N-representability conditions along a potential curve: starting from two Si–H σ bonds and one Si–N σ bond of silylamine

We compare three geometries.
A. Silylamine (H₅NSi, SMILES N[SiH3]). Bond lengths in Å: N–Si 1.72; Si–H5 1.46; Si–H6 1.47.
B. Silylamine, with its N–Si bond stretched from 1.72 to 2.95 Å. Bond lengths in Å: Si–H5 1.46; Si–H6 1.47.
C. Silylamine, with its N–Si bond stretched from 1.72 to 4.35 Å. Bond lengths in Å: Si–H5 1.46; Si–H6 1.47.

We keep 6 electrons in 6 atom-centred combinations of RHF/6-31G orbitals, and freeze the other 20. They are 1 = sp(Si→H5), 2 = s(H5), 3 = sp(Si→H6), 4 = s(H6), 5 = sp(N→Si), 6 = sp(Si→N). At C, 5 = p(N→Si).

H = Σ h_pq E_pq + ½ Σ (pq|rs)(E_pq E_rs − δ_qr E_ps), where E_pq = a_p†a_q + b_p†b_q, and a and b annihilate up and down electrons. Our bounds are for this finite model, defined by these rounded integrals, with h_pq = h_qp, (pq|rs) = (qp|rs) = (rs|pq) and all others zero. Repulsion integrals under 8 were replaced by their mean field. All energies are in millihartree. H leaves out the nuclear repulsion and the frozen electrons' energy, which change with the geometry, so only the gaps can be compared between geometries. Each integral is given at A/B/C.
h11 = −1941/−1841/−1778, h22 = −1876/−1809/−1765, h33 = −1928/−1834/−1772, h44 = −1863/−1802/−1756, h55 = −2285/−1590/−1111, h66 = −1954/−1765/−1636, h12 = −321/−326/−324, h13 = −119/−130/−138, h14 = −23/−18/−19, h15 = −41/−4/0, h16 = −102/−69/−58, h23 = −8/−18/−19, h24 = −12/−11/−11, h25 = 2/−2/−1, h26 = −28/17/21, h34 = −316/−323/−320, h35 = −14/−6/−3, h36 = −102/−62/−40, h45 = −6/3/−1, h46 = 3/22/21, h56 = −383/−75/6
(11|11) = 468/472/471, (11|22) = 387/388/387, (11|33) = 391/389/388, (11|44) = 283/279/278, (11|55) = 300/192/124, (11|66) = 386/360/354, (22|22) = 803/811/812, (22|33) = 282/281/280, (22|44) = 209/210/210, (22|55) = 226/156/110, (22|66) = 285/266/263, (33|33) = 463/468/468, (33|44) = 382/384/384, (33|55) = 300/190/123, (33|66) = 385/359/353, (44|44) = 786/804/806, (44|55) = 221/153/106, (44|66) = 283/265/262, (55|55) = 887/719/641, (55|66) = 404/257/149, (66|66) = 435/389/376
(12|12) = 12/12/11, (13|13) = 50/48/47, (16|16) = 47/42/41, (34|34) = 12/12/12, (36|36) = 46/41/40, (56|56) = 16/0/0
(11|12) = 18/19/19, (11|13) = 29/26/26, (11|16) = 23/16/15, (11|36) = −9/−9/−8, (11|56) = 0/−8/−10, (22|12) = 13/13/12, (22|13) = 25/25/25, (22|16) = 23/0/0, (22|23) = −23/−23/−23, (22|26) = −18/−20/−20, (22|36) = −16/−15/−15, (33|13) = 28/28/28, (33|34) = 20/19/19, (33|36) = 20/13/14, (33|56) = 0/−8/−9, (44|13) = 26/26/26, (44|14) = −22/−23/−23, (44|16) = −14/−15/−15, (44|34) = 16/13/12, (44|36) = 16/0/0, (44|46) = −17/−18/−19, (55|12) = −9/0/0, (55|13) = −20/−8/0, (55|14) = 9/0/0, (55|15) = −19/0/0, (55|16) = 37/20/8, (55|34) = −16/0/0, (55|35) = −20/0/0, (55|36) = 28/15/0, (55|56) = 19/0/−12, (66|16) = 25/21/20, (66|36) = 24/20/19, (66|56) = 28/0/0
(16|36) = 0/10/9

We want one set of conditions that bounds the energy E of the lowest singlet well at all three geometries. Which are needed where? The variational 2-RDM (two-electron reduced density matrix) lower bound, or bootstrap, is a semidefinite program. Its unknowns are the one- and two-body moments (expectation values), and it minimizes ⟨H⟩ under conditions that the true state meets. The moments that it finds, the minimizer, need not be those of any state. They can be taken real, and averaged over spin rotations. We start with the sum rules ⟨N⟩ = 6, ⟨E_pq N⟩ = 6⟨E_pq⟩ and ⟨S²⟩ = 0, and with ⟨O†O⟩ ≥ 0 for every O that removes two electrons (the P condition), adds two (Q) or moves one (G). At each step we try further conditions, going on to larger ones, up to a limit, if none gains much. We shortlist them by their results, and from that list keep the cheapest that lowers the largest gap at least three quarters as much as the best.

For orbital 1, say, α1 = a1†a1, β1 = b1†b1, α1′ = 1 − α1, n1 = E11, q1 = n1 − 1, S1 is its spin, and s1 projects on single occupation. Numbers are computed in floating point unless they are called proved. Proved bounds are rounded outwards. Unproved energies and gains can be off by 1 in their last digit, as we round them so that they add up. Working uses the printed numbers, an expectation value given without working uses the unrounded moments, and a 0 may be a small number rounded.

The upper bounds come from trial states. Their main configurations are given as the number of electrons in each orbital, with their weights rounded down.
At A, the lowest singlet eigenvector is at −8895.831, with 111111 16.3%, 111120 15.4%, 110211 7.2%, 021111 7.0%, 110220 6.8%, 021120 6.6%.
At B, the lowest singlet eigenvector is at −7684.425, with 111111 25.6%, 110211 10.2%, 021111 10.0%, 111120 8.0%, 201111 7.1%, 112011 7.0%.
At C, the lowest singlet eigenvector is at −7114.717, with 111111 34.2%, 110211 13.7%, 021111 13.5%, 201111 9.4%, 112011 9.2%, 020211 5.3%.

Step 1. P, Q and G leave gaps of 2.400, 3.563 and 4.375.

We look at A. We show a few of the moments, rounded, in units of 10⁻⁵. We mostly pick ones that differ a lot from the trial state's, or that a test below depends on.
moment | meaning | trial state | minimizer
S1·S3 | spin correlation of sp(Si→H5) and sp(Si→H6) | 834 | 1369
S1·S5 | spin correlation of sp(Si→H5) and sp(N→Si) | −775 | −1163
S2·S3 | spin correlation of s(H5) and sp(Si→H6) | −991 | −1473
S2·S4 | spin correlation of s(H5) and s(H6) | 648 | 1160
S3·S6 | spin correlation of sp(Si→H6) and sp(Si→N) | 561 | 1042
E61² | a pair from sp(Si→H5) to sp(Si→N) | −298 | −978
E63² | a pair from sp(Si→H6) to sp(Si→N) | −242 | −869
Against the trial state, the minimizer changes the terms of H that move no electrons by −2.71. Among the others, it saves most on moving a pair from sp(Si→H5) to sp(Si→N) (−0.32), then a pair from sp(Si→H6) to sp(Si→N) (−0.29), then an electron from sp(Si→H5) to sp(Si→N) (−0.27).

To find the numbered tests, we scan thousands of simple inequalities at the minimizer, and pick a few that it breaks, favouring short ones with a large estimated gain.

Erdahl's T1 condition is ⟨O†O + OO†⟩ ≥ 0 for any sum O of products of three annihilators. The three-body terms cancel.
(1) This tests the amplitude for moving two electrons from sp(Si→H5) and sp(N→Si) to sp(Si→H6) and sp(Si→N) with the T1 operators u = a1a2a5, v = a1a2a3 and w = a2a3a6, writing (u,v) for ⟨u†v + vu†⟩.
(u,u) = ⟨α1α2α5 + α1′α2′α5′⟩ = ⟨1 − α1 − α2 − α5 + α1α2 + α1α5 + α2α5⟩ = 127
(v,v) = ⟨α1α2α3 + α1′α2′α3′⟩ = ⟨1 − α1 − α2 − α3 + α1α2 + α1α3 + α2α3⟩ = 97
(w,w) = ⟨α2α3α6 + α2′α3′α6′⟩ = ⟨1 − α2 − α3 − α6 + α2α3 + α2α6 + α3α6⟩ = 24289
(u,v) = ⟨−a5†a3 + a5†a3α1 + a5†a3α2⟩ = −92
(u,w) = ⟨−a3†a6†a5a1⟩ = −1303
(v,w) = ⟨−a6†a1 + a6†a1α2 + a6†a1α3⟩ = −408
For O = 14u + 12v + w, (O,O) = 196(127) + 144(97) + 24289 + 336(−92) + 28(−1303) + 24(−408) = −14039, which is impossible. The trial state gives 7115. Mixing in 14039/21154 ≈ 66% of the trial state would repair it, so alone it can close at most that much of the gap.

We look at B. The unit is now 10⁻⁴.
moment | meaning | trial state | minimizer
q1q6 | excess electrons in sp(Si→H5) times excess electrons in sp(Si→N) | 7 | −89
S1·S6 | spin correlation of sp(Si→H5) and sp(Si→N) | 164 | 255
S3·S6 | spin correlation of sp(Si→H6) and sp(Si→N) | 140 | 237
S4·S5 | spin correlation of s(H6) and sp(N→Si) | 96 | 182
E31² | a pair from sp(Si→H5) to sp(Si→H6) | −8 | −106
Against the trial state, the minimizer changes the terms of H that move no electrons by −5.22. Among the others, it saves most on moving a pair from sp(Si→H5) to sp(Si→H6) (−0.47), then an electron from sp(Si→H5) to sp(Si→H6) (−0.42), then an electron from sp(Si→H5) to sp(Si→N) (−0.31).

(2) This tests the amplitude for moving an electron from s(H5) to sp(Si→H6) with the T1 operators u = a1a2b6, v = a1a3b6 and w = b1a2a6.
(u,u) = ⟨α1α2β6 + α1′α2′β6′⟩ = ⟨1 − α1 − α2 − β6 + α1α2 + α1β6 + α2β6⟩ = 17
(v,v) = ⟨α1α3β6 + α1′α3′β6′⟩ = ⟨1 − α1 − α3 − β6 + α1α3 + α1β6 + α3β6⟩ = 2332
(w,w) = ⟨β1α2α6 + β1′α2′α6′⟩ = ⟨1 − β1 − α2 − α6 + β1α2 + β1α6 + α2α6⟩ = 2815
(u,v) = ⟨−a3†a2 + a3†a2α1 + a3†a2β6⟩ = −184
(u,w) = ⟨−a1†b6†b1a6⟩ = 170
(v,w) = 0
For O = 15u + v − w, (O,O) = 225(17) + 2332 + 2815 + 30(−184) − 30(170) − 2(0) = −1648, which is impossible. The trial state gives 2947. So alone it can close at most 1648/4595 ≈ 36% of the gap.

We look at C.
moment | meaning | trial state | minimizer
s6 | sp(Si→N) singly occupied | 9636 | 9602
S3·S6 | spin correlation of sp(Si→H6) and sp(Si→N) | 243 | 403
S4·S5 | spin correlation of s(H6) and p(N→Si) | 189 | 335
S5·S6 | spin correlation of p(N→Si) and sp(Si→N) | −7197 | −7217
E65 | an electron from p(N→Si) to sp(Si→N) | 2021 | 2028
Against the trial state, the minimizer changes the terms of H that move no electrons by −5.08. Among the others, it saves most on moving an electron from p(N→Si) to sp(Si→N) (−1.29), then a pair from sp(Si→H5) to sp(Si→H6) (−0.65), then an electron from sp(Si→H5) to sp(Si→H6) (−0.46).

(3) X = α5 + α6 − β6 takes integer values, so X(X − 1) ≥ 0.
⟨½X(X − 1)⟩ = ⟨β6 + α5α6 − α5β6 − α6β6⟩ = 4867 + 22 − 4833 − 66 = −10, which is impossible. The trial state gives 19.8. So alone it can close at most 10/29.8 ≈ 34% of the gap.

(4) This tests the amplitude for moving two electrons from sp(Si→H5) and s(H5) to sp(Si→H6) and s(H6) with the T1 operators u = a3a4b6, v = a1a2b6 and w = a3b4a6.
(u,u) = ⟨α3α4β6 + α3′α4′β6′⟩ = ⟨1 − α3 − α4 − β6 + α3α4 + α3β6 + α4β6⟩ = 9
(v,v) = ⟨α1α2β6 + α1′α2′β6′⟩ = ⟨1 − α1 − α2 − β6 + α1α2 + α1β6 + α2β6⟩ = 10
(w,w) = ⟨α3β4α6 + α3′β4′α6′⟩ = ⟨1 − α3 − β4 − α6 + α3β4 + α3α6 + β4α6⟩ = 3232
(u,v) = ⟨a3†a4†a2a1⟩ = −16
(u,w) = ⟨−a4†b6†b4a6⟩ = −262
(v,w) = 0
For O = 13u + 7v + w, (O,O) = 169(9) + 49(10) + 3232 + 182(−16) + 26(−262) + 14(0) = −4481, which is impossible. The trial state gives 2195. So alone it can close at most 4481/6676 ≈ 67% of the gap.

T2 is like T1, but for products of a creator followed by two annihilators. T2′ extends T2 by letting each of its two squares add its own single annihilators, on any of the same orbitals, to O. Braces limit O to some orbitals. Three sets in braces give the orbitals for each of O's three factors. Doublet or quartet limits O to that spin. We can ask that a few orbitals have a positive reduced density matrix, with only the electron numbers and spins that the other orbitals can complete. Its higher moments are new unknowns, shared with any other condition on those orbitals.
A condition's cost is its number of Lagrange multipliers: one for an equation or inequality, and r(r + 1)/2 for each spin block with r rows, which makes 2034 for P, Q and G. Its gain is the rise in the bound when we add it and solve again.
To search for good orbitals for a type of condition, we estimate the gains of many choices at one geometry, solve with up to three of the most promising, and list the best at that geometry. Other candidates may just take the orbitals of a numbered test. In all we solve with 26 conditions, and list 14.
condition | cost | gain at A | gain at B | gain at C | largest gap
(1) alone | 1 | 0.039 | 0.001 | 0.000 | 4.375
(2) alone | 1 | 0.000 | 0.047 | 0.293 | 4.082
(4) alone | 1 | 0.000 | 0.000 | 0.477 | 3.898
(3) alone | 1 | 0.000 | 0.000 | 0.055 | 4.320
(1) with any coefficients | 6 | 0.040 | 0.005 | 0.000 | 4.375
(4) with any coefficients | 6 | 0.000 | 0.023 | 0.609 | 3.766
T1 on {1}{6}{2,3} | 13 | 0.000 | 0.059 | 0.547 | 3.828
(3) for every choice of orbitals | 30 | 0.000 | 0.000 | 0.055 | 4.320
quartet T2 on {3,5,6} | 45 | 0.000 | 0.131 | 0.437 | 3.938
T2 on {3,6}†{5}{3,6} | 46 | 0.000 | 0.016 | 0.420 | 3.955
T2′ on {5,6} | 81 | 0.000 | 0.000 | 0.062 | 4.313
density matrix of {1,5,6} | 105 | 0.023 | 0.207 | 0.618 | 3.757
T1 on {1,3,4,6} | 220 | 0.164 | 0.492 | 1.136 | 3.239
quartet T2 on {1,2,3,4,6}†{1,5,6}{2,5,6} | 465 | 0.236 | 0.588 | 1.151 | 3.224
We keep T1 on {1,3,4,6}, and the gaps become 2.236, 3.071 and 3.239.

Step 2. The largest gap is at C.
moment | meaning | trial state | minimizer
S1·S6 | spin correlation of sp(Si→H5) and sp(Si→N) | 240 | 397
S2·S5 | spin correlation of s(H5) and p(N→Si) | 184 | 316
E65 | an electron from p(N→Si) to sp(Si→N) | 2021 | 2063
E31² | a pair from sp(Si→H5) to sp(Si→H6) | −9 | −143
E41E32 | electrons from sp(Si→H5) to s(H6) and from s(H5) to sp(Si→H6) | 100 | 272

(5) This tests the spins and occupations of sp(Si→H5), s(H5) and sp(Si→N) with the T1 operators u = a1a2b6, v = a3a4b6 and w = b1a2a6.
(u,u) = ⟨α1α2β6 + α1′α2′β6′⟩ = ⟨1 − α1 − α2 − β6 + α1α2 + α1β6 + α2β6⟩ = 6
(v,v) = ⟨α3α4β6 + α3′α4′β6′⟩ = ⟨1 − α3 − α4 − β6 + α3α4 + α3β6 + α4β6⟩ = 28
(w,w) = ⟨β1α2α6 + β1′α2′α6′⟩ = ⟨1 − β1 − α2 − α6 + β1α2 + β1α6 + α2α6⟩ = 2710
(u,v) = ⟨a3†a4†a2a1⟩ = −17
(u,w) = ⟨−a1†b6†b1a6⟩ = 265
(v,w) = 0
For O = 14u + 5v − w, (O,O) = 196(6) + 25(28) + 2710 + 140(−17) − 28(265) − 10(0) = −5214, which is impossible. The trial state gives 2472.

We solve with 17 conditions, and list 7.
condition | cost | gain at A | gain at B | gain at C | largest gap
(5) with any coefficients | 6 | 0.000 | 0.011 | 0.392 | 3.060
T1 on {6}{1,3}{2,4} | 46 | 0.000 | 0.043 | 0.569 | 3.028
T2′ on {5,6} | 81 | 0.000 | 0.000 | 0.001 | 3.238
density matrix of {1,2,6} | 105 | 0.011 | 0.207 | 0.667 | 2.864
quartet T2 on {1,2,3,6} | 300 | 0.175 | 0.546 | 0.865 | 2.525
T1 on {2,5}{1,5,6}{1,2,4,6} | 480 | 0.596 | 0.763 | 0.914 | 2.325
T2 on {3,6}†{3,4,6}{4,5,6} | 484 | 0.039 | 0.100 | 0.078 | 3.161
We keep quartet T2 on {1,2,3,6}, and the gaps become 2.061, 2.525 and 2.374.

Step 3. The largest gap is at B.
moment | meaning | trial state | minimizer
S1·S5 | spin correlation of sp(Si→H5) and sp(N→Si) | −189 | −277
S3·S5 | spin correlation of sp(Si→H6) and sp(N→Si) | −178 | −239
S4·S5 | spin correlation of s(H6) and sp(N→Si) | 96 | 173
E31² | a pair from sp(Si→H5) to sp(Si→H6) | −8 | −84
E51E64 | electrons from sp(Si→H5) to sp(N→Si) and from s(H6) to sp(Si→N) | 49 | 182

(6) This tests the amplitude for moving two electrons from sp(Si→H5) and s(H6) to sp(N→Si) and sp(Si→N) with the T1 operators u = a1a3a4, v = a3a4a5 and w = a3a5a6.
(u,u) = ⟨α1α3α4 + α1′α3′α4′⟩ = ⟨1 − α1 − α3 − α4 + α1α3 + α1α4 + α3α4⟩ = 29
(v,v) = ⟨α3α4α5 + α3′α4′α5′⟩ = ⟨1 − α3 − α4 − α5 + α3α4 + α3α5 + α4α5⟩ = 20
(w,w) = ⟨α3α5α6 + α3′α5′α6′⟩ = ⟨1 − α3 − α5 − α6 + α3α5 + α3α6 + α5α6⟩ = 23
(u,v) = ⟨−a5†a1 + a5†a1α3 + a5†a1α4⟩ = −15
(u,w) = ⟨−a5†a6†a4a1⟩ = −29
(v,w) = ⟨a6†a4 − a6†a4α3 − a6†a4α5⟩ = −15
For O = u + v + w, (O,O) = 29 + 20 + 23 + 2(−15) + 2(−29) + 2(−15) = −46, which is impossible. The trial state gives 21.6. So alone it can close at most 46/67.6 ≈ 68% of the gap.

We solve with 27 conditions, and list 11.
condition | cost | gain at A | gain at B | gain at C | largest gap
(6) alone | 1 | 0.037 | 0.027 | 0.000 | 2.498
T1 on {3}{1,5}{4,6} | 46 | 0.080 | 0.045 | 0.009 | 2.480
T2′ on {1,2} | 81 | 0.000 | 0.000 | 0.000 | 2.525
density matrix of {3,4,5} | 105 | 0.014 | 0.167 | 0.078 | 2.358
quartet T2 on {2,3,4,6} | 300 | 0.079 | 0.285 | 0.298 | 2.240
T1 on {3,4}{1,3,4,5}{3,4,5,6} | 451 | 0.659 | 0.561 | 0.256 | 2.118
T1 on {1,2}{1,3,4}{2,3,4,6} | 480 | 0.347 | 0.573 | 0.967 | 1.952
T2 on {1,3,4,6}†{3,5}{4,5} | 484 | 0.000 | 0.114 | 0.066 | 2.411
density matrix of {1,3,4,6} | 860 | 0.814 | 1.067 | 1.057 | 1.458
T1 on {1,2,3,4,6} | 875 | 0.630 | 0.942 | 1.338 | 1.583
T2 on {1,2,4,6}†{3,4}{1,4,6} | 1200 | 0.155 | 0.309 | 0.256 | 2.216
We keep the density matrix of {1,3,4,6}, and the gaps become 1.247, 1.458 and 1.317.

Step 4. The largest gap is at B.
moment | meaning | trial state | minimizer
S1·S5 | spin correlation of sp(Si→H5) and sp(N→Si) | −189 | −261
S1·S6 | spin correlation of sp(Si→H5) and sp(Si→N) | 164 | 237
S2·S5 | spin correlation of s(H5) and sp(N→Si) | 137 | 206
E31 | an electron from sp(Si→H5) to sp(Si→H6) | 794 | 798
E61² | a pair from sp(Si→H5) to sp(Si→N) | −1 | −76

We solve with 12 conditions, and list 5.
condition | cost | gain at A | gain at B | gain at C | largest gap
quartet T2 on {1,3,5,6} | 300 | 0.141 | 0.139 | 0.118 | 1.319
density matrices of {1,2,3}, {1,2,4}, {1,2,5} and {1,2,6} | 420 | 0.066 | 0.099 | 0.110 | 1.359
density matrix of {1,2,4,6} | 860 | 0.684 | 0.735 | 0.660 | 0.723
T2 on {5,6}†{1,3,6}{1,2,3,4,6} | 1074 | 0.015 | 0.143 | 0.228 | 1.315
T1 on {2,5}{1,4,5,6}{1,2,3,4,5} | 1171 | 0.727 | 0.672 | 0.412 | 0.905
We keep the density matrix of {1,2,4,6}, and the gaps become 0.563, 0.723 and 0.657.

Step 5. The largest gap is at B.
moment | meaning | trial state | minimizer
q1q6 | excess electrons in sp(Si→H5) times excess electrons in sp(Si→N) | 7 | −17
q2q5 | excess electrons in s(H5) times excess electrons in sp(N→Si) | 37 | 14
E32 | an electron from s(H5) to sp(Si→H6) | 5 | 51
E42q3 | an electron from s(H5) to s(H6), times excess electrons in sp(Si→H6) | 33 | 21
E32E43 | electrons from s(H5) to sp(Si→H6) and from sp(Si→H6) to s(H6) | 293 | 345

(7) This tests the amplitude for moving two electrons from sp(Si→H5) and sp(Si→H6) to s(H5) and sp(Si→N) with the T1 operators u = a1a2a3, v = a1a3a4 and w = a2a4a6.
(u,u) = ⟨α1α2α3 + α1′α2′α3′⟩ = ⟨1 − α1 − α2 − α3 + α1α2 + α1α3 + α2α3⟩ = 19
(v,v) = ⟨α1α3α4 + α1′α3′α4′⟩ = ⟨1 − α1 − α3 − α4 + α1α3 + α1α4 + α3α4⟩ = 31
(w,w) = ⟨α2α4α6 + α2′α4′α6′⟩ = ⟨1 − α2 − α4 − α6 + α2α4 + α2α6 + α4α6⟩ = 2376
(u,v) = ⟨a4†a2 − a4†a2α1 − a4†a2α3⟩ = −7
(u,w) = ⟨−a4†a6†a3a1⟩ = 177
(v,w) = ⟨−a2†a6†a3a1⟩ = −238
For O = 6u − 6v − w, (O,O) = 36(19) + 36(31) + 2376 − 72(−7) − 12(177) + 12(−238) = −300, which is impossible. The trial state gives 561.

We solve with 24 conditions, and list 10.
condition | cost | gain at A | gain at B | gain at C | largest gap
(7) with any coefficients | 6 | 0.000 | 0.019 | 0.000 | 0.704
T2′ on {1,2} | 81 | 0.000 | 0.000 | 0.000 | 0.723
density matrix of {1,2,3} | 105 | 0.003 | 0.003 | 0.002 | 0.720
quartet T2 on {1,2,5,6} | 300 | 0.035 | 0.004 | 0.003 | 0.719
T1 on {3,6}{1,2,5,6}{1,2,4,5,6} | 1082 | 0.229 | 0.180 | 0.062 | 0.595
T1 on {1,3,6}{3,5,6}{2,3,4,5,6} | 1171 | 0.259 | 0.239 | 0.086 | 0.571
T2 on {1,2,3,6}†{4,5}{2,5,6} | 1200 | 0.033 | 0.055 | 0.019 | 0.668
T2 on {5,6}†{2,4,5,6}{1,2,3,4,5,6} | 2486 | 0.092 | 0.088 | 0.049 | 0.635
all of T1 | 2695 | 0.416 | 0.477 | 0.361 | 0.296
T2′ on {1,3,5,6} | 2928 | 0.150 | 0.109 | 0.183 | 0.614
We keep all of T1, and the gaps become 0.147, 0.246 and 0.296.

The non-parallelity error, the largest gap less the smallest, has gone from 1.975 to 0.149. For comparison, P, Q and G would leave 0.293, 0.502 and 0.678 with all of T1 at a cost of 2695, or 0.009, 0.032 and 0.043 with all of T2′ at a cost of 30201.

For the conditions that we kept, the Lagrange multipliers write H as a constant plus terms with nonnegative expectation values (a sum-of-squares certificate, too long to print). Rounding them and the trial states, checking in exact arithmetic and rounding the result outwards proves −8895.979 ≤ E(A) ≤ −8895.831, −7684.672 ≤ E(B) ≤ −7684.424 and −7115.014 ≤ E(C) ≤ −7114.717.
Evaluating the certificate in the trial state shows where the remaining gap at C is, rounded so as to add up: 0.022 in P, 0.055 in Q, 0.123 in G, 0.008 in the density matrix of {1,3,4,6}, 0.008 in the density matrix of {1,2,4,6} and 0.080 in all of T1. The other conditions have under 0.001 each.